Where Temple's bound loses for ¹Σ⁺, ³Σ⁺ and ³Π in BHe₂⁷⁺ (line, R = 0.8 bohr)

Two electrons move in the continuum around fixed nuclei: B, He(1) and He(2) lie on a line in that order, with spacing R, where R = 0.8. In atomic units Ĥ = h₁ + h₂ + 1/r₁₂, with h = −∇²/2 − 5/r_B − 2/r_He(1) − 2/r_He(2). Energies omit the nuclear repulsion, 4/0.8 + 10/0.8 + 10/1.6 = 23.75. The point group is C∞v, of whose rotations about the z axis only multiples of 45° are used to sort the states. In each of the sectors ¹Σ⁺ (totally symmetric), ³Σ⁺ and ³Π (transforming like x), the levels are E₀ ≤ E₁ ≤ …, with each multiplet counted once. How is a trial function's residual spread over kinetic energy, and what does weighting it gain?

Bounds are rounded outwards (lower ones and ρ down, upper ones up), and gaps and percentages come from the printed numbers. Gaps, w and w·m are rounded up, and shares of ‖r‖² down.

Certified lower bounds on the levels of h include −16.328 (1σ), −9.440 (2σ), −6.414 (1π), −6.287 (3σ), −5.496 (4σ), −4.357 (2π) and −3.308 (3π). Their sums bound the levels of Ĥ, as the repulsion is positive. Bazley's projection, 1/r₁₂ ≥ (Q r₁₂ Q)⁻¹ with Q spanned by the pairs of 34 orbitals, restores part of it:

sector | some low configurations without repulsion | Bazley's E₀ ≥ | Bazley's E₁ ≥
¹Σ⁺ | (1σ)² −32.656, 1σ 2σ −25.768, 1σ 3σ −22.615 | −30.023 | −24.551
³Σ⁺ | 1σ 2σ −25.768, 1σ 3σ −22.615, 1σ 4σ −21.824 | −24.712 | −21.769
³Π | 1σ 1π −22.742, 1σ 2π −20.685, 1σ 3π −19.636 | −21.610 | −19.903

For a normalized ψ of K symmetrized correlated Gaussians, λ = ⟨Ĥ⟩ is an upper bound and r = (Ĥ − λ)ψ is the residual. If λ < ρ ≤ E₁, then (Ĥ − E₀)(Ĥ − ρ) ≥ 0, which gives Temple's E₀ ≥ λ − ‖r‖²/(ρ − λ). Even with half its kinetic energy, h is certified to stay above −32. So with T the electrons' kinetic energy and any s > 0, Ĥ + c ≥ (T + s)/2 for c = 64 + s/2. Dividing the product by Ĥ + c discounts the residual's short wavelengths, and gives the weighted bound E₀ ≥ λ − μ(ρ + c)/(ρ − λ) for a certified μ ≥ 2⟨r|(T + s)⁻¹|r⟩. Both norms are rounded up far enough to cover the rounding of λ.

Both norms come from m(t) = ⟨r|exp(−tT)|r⟩, in which kinetic energies above about 1/t are damped: ‖r‖² = m(0), and μ must be at least 2∫exp(−st)m(t)dt over t > 0. That integrand is convex, so trapezoids overestimate it, and any μ ≥ Σ w·m will do. The weight w is exp(−st) times the lengths of the intervals beside t, with 2/s for the unbounded one. Each sector's first table has m for several bases, and that sum for the largest, all rounded up. Its second compares some smaller bases' gaps with their error, estimated by the height δ of their λ above the best one.

¹Σ⁺ has ρ = −24.551, s = 20 and c = 74:

t | m, K = 16 | m, K = 64 | m, K = 256 | w | w·m
0 | 61.1 | 7.53 | 2.41 | 5.00×10⁻⁸ | 1.21×10⁻⁷
5×10⁻⁸ | not computed | not computed | 0.372 | 2.00×10⁻⁷ | 7.44×10⁻⁸
2×10⁻⁷ | not computed | not computed | 0.0680 | 9.50×10⁻⁷ | 6.46×10⁻⁸
1×10⁻⁶ | not computed | 1.04 | 0.00872 | 4.80×10⁻⁶ | 4.19×10⁻⁸
5×10⁻⁶ | not computed | 0.447 | 0.00262 | 1.90×10⁻⁵ | 4.98×10⁻⁸
2×10⁻⁵ | 16.9 | 0.197 | 0.00111 | 9.50×10⁻⁵ | 1.06×10⁻⁷
0.0001 | 4.90 | 0.0582 | 0.000439 | 0.000480 | 2.11×10⁻⁷
0.0005 | 1.50 | 0.0160 | 0.000171 | 0.00189 | 3.24×10⁻⁷
0.002 | 0.441 | 0.00455 | 5.94×10⁻⁵ | 0.00913 | 5.43×10⁻⁷
0.01 | 0.0867 | 0.000900 | 1.12×10⁻⁵ | 0.0393 | 4.41×10⁻⁷
0.05 | 0.0133 | 0.000116 | 1.06×10⁻⁶ | 0.0516 | 5.47×10⁻⁸

The sum is at most 2.04×10⁻⁶. With μ = 2.04×10⁻⁶ and λ = −29.7300350 the gap is 2.04×10⁻⁶·49.449/5.1790350 ≤ 0.0000195, against Temple's 2.41/5.1790350 ≤ 0.466. So E₀ ∈ [−29.7300545, −29.7300350].

K | λ | δ | ‖r‖² | μ | Temple gap/δ | weighted gap/δ
1 | −27.434 | 2.30 | 333 | 3.74 | 50 | 28
2 | −29.128 | 0.602 | 296 | 1.15 | 107 | 21
4 | −29.531 | 0.199 | 206 | 0.343 | 208 | 17
8 | −29.685 | 0.0450 | 107 | 0.0880 | 463 | 19

³Σ⁺ has ρ = −21.769, s = 20 and c = 74:

t | m, K = 16 | m, K = 64 | m, K = 256 | w | w·m
0 | 57.5 | 12.6 | 2.15 | 2.00×10⁻⁷ | 4.30×10⁻⁷
2×10⁻⁷ | not computed | not computed | 0.228 | 1.00×10⁻⁶ | 2.28×10⁻⁷
1×10⁻⁶ | not computed | not computed | 0.0634 | 4.80×10⁻⁶ | 3.05×10⁻⁷
5×10⁻⁶ | not computed | 2.23 | 0.0186 | 1.90×10⁻⁵ | 3.54×10⁻⁷
2×10⁻⁵ | not computed | 1.08 | 0.00726 | 9.50×10⁻⁵ | 6.90×10⁻⁷
0.0001 | 11.7 | 0.345 | 0.00255 | 0.000480 | 1.23×10⁻⁶
0.0005 | 5.26 | 0.0862 | 0.000865 | 0.00189 | 1.64×10⁻⁶
0.002 | 2.08 | 0.0250 | 0.000294 | 0.00913 | 2.69×10⁻⁶
0.01 | 0.409 | 0.00530 | 5.20×10⁻⁵ | 0.0393 | 2.05×10⁻⁶
0.05 | 0.0493 | 0.000679 | 4.80×10⁻⁶ | 0.0516 | 2.48×10⁻⁷

The sum is at most 9.87×10⁻⁶. With μ = 9.87×10⁻⁶ and λ = −24.679362 the gap is 9.87×10⁻⁶·52.231/2.910362 ≤ 0.000178, against Temple's 2.15/2.910362 ≤ 0.739. So E₀ ∈ [−24.679540, −24.679362].

K | λ | δ | ‖r‖² | μ | Temple gap/δ | weighted gap/δ
1 | −22.345 | 2.33 | 204 | 3.21 | 152 | 125
2 | −23.867 | 0.812 | 197 | 1.08 | 116 | 33
4 | −24.337 | 0.342 | 140 | 0.394 | 159 | 23
8 | −24.553 | 0.126 | 90.5 | 0.172 | 258 | 26
16 | −24.648 | 0.0314 | 57.5 | 0.0590 | 636 | 34

³Π has ρ = −19.903, s = 20 and c = 74 (its Gaussians also reach ³Φ, which Bazley's bound puts above −18.438):

t | m, K = 16 | m, K = 64 | m, K = 256 | w | w·m
0 | 41.8 | 10.4 | 1.91 | 1.00×10⁻⁶ | 1.91×10⁻⁶
1×10⁻⁶ | not computed | not computed | 0.117 | 5.00×10⁻⁶ | 5.85×10⁻⁷
5×10⁻⁶ | not computed | 1.31 | 0.0454 | 1.90×10⁻⁵ | 8.63×10⁻⁷
2×10⁻⁵ | 14.4 | 0.566 | 0.0192 | 9.50×10⁻⁵ | 1.83×10⁻⁶
0.0001 | 4.13 | 0.207 | 0.00622 | 0.000480 | 2.99×10⁻⁶
0.0005 | 1.32 | 0.0559 | 0.00196 | 0.00189 | 3.71×10⁻⁶
0.002 | 0.529 | 0.0177 | 0.000764 | 0.00913 | 6.98×10⁻⁶
0.01 | 0.158 | 0.00397 | 0.000215 | 0.0393 | 8.45×10⁻⁶
0.05 | 0.0310 | 0.000450 | 3.01×10⁻⁵ | 0.0516 | 1.56×10⁻⁶

The sum is at most 2.89×10⁻⁵. With μ = 2.89×10⁻⁵ and λ = −21.579114 the gap is 2.89×10⁻⁵·54.097/1.676114 ≤ 0.000933, against Temple's 1.91/1.676114 ≤ 1.14. So E₀ ∈ [−21.580047, −21.579114].

K | λ | δ | ‖r‖² | μ | Temple gap/δ | weighted gap/δ
2 | −21.000 | 0.579 | 174 | 0.830 | 274 | 71
4 | −21.384 | 0.195 | 126 | 0.260 | 436 | 49
8 | −21.523 | 0.0561 | 77.4 | 0.0882 | 852 | 53
16 | −21.567 | 0.0121 | 41.8 | 0.0194 | 2076 | 52

At most 2.72 m(t) of ‖r‖² can lie at kinetic energies T < 1/t, so the rest lies higher. That share is shown for the largest basis, using a lower bound on its ‖r‖². The table also gives the factors by which the error and the two norms fall as K grows, and the enclosure's width relative to the ionization energy (the ion's ground energy, from a separate trial function, less this level's upper bound: −16.322 + 29.730 = 13.408 for ¹Σ⁺, −16.322 + 24.679 = 8.357 for ³Σ⁺, −16.322 + 21.579 = 5.257 for ³Π).

sector | share of ‖r‖² | K | δ falls by | μ by | ‖r‖² by | width | seconds for the largest basis
¹Σ⁺ | 1 − 2.72·0.0680/2.39 ≥ 92% at T > 5000000 | 2 → 8 | 13 | 13 | 2.8 | 0.00015% | 46
³Σ⁺ | 1 − 2.72·0.228/2.14 ≥ 71% at T > 5000000 | 4 → 16 | 11 | 6.7 | 2.4 | 0.0021% | 44
³Π | 1 − 2.72·0.117/1.90 ≥ 83% at T > 1000000 | 4 → 16 | 16 | 13 | 3.0 | 0.018% | 68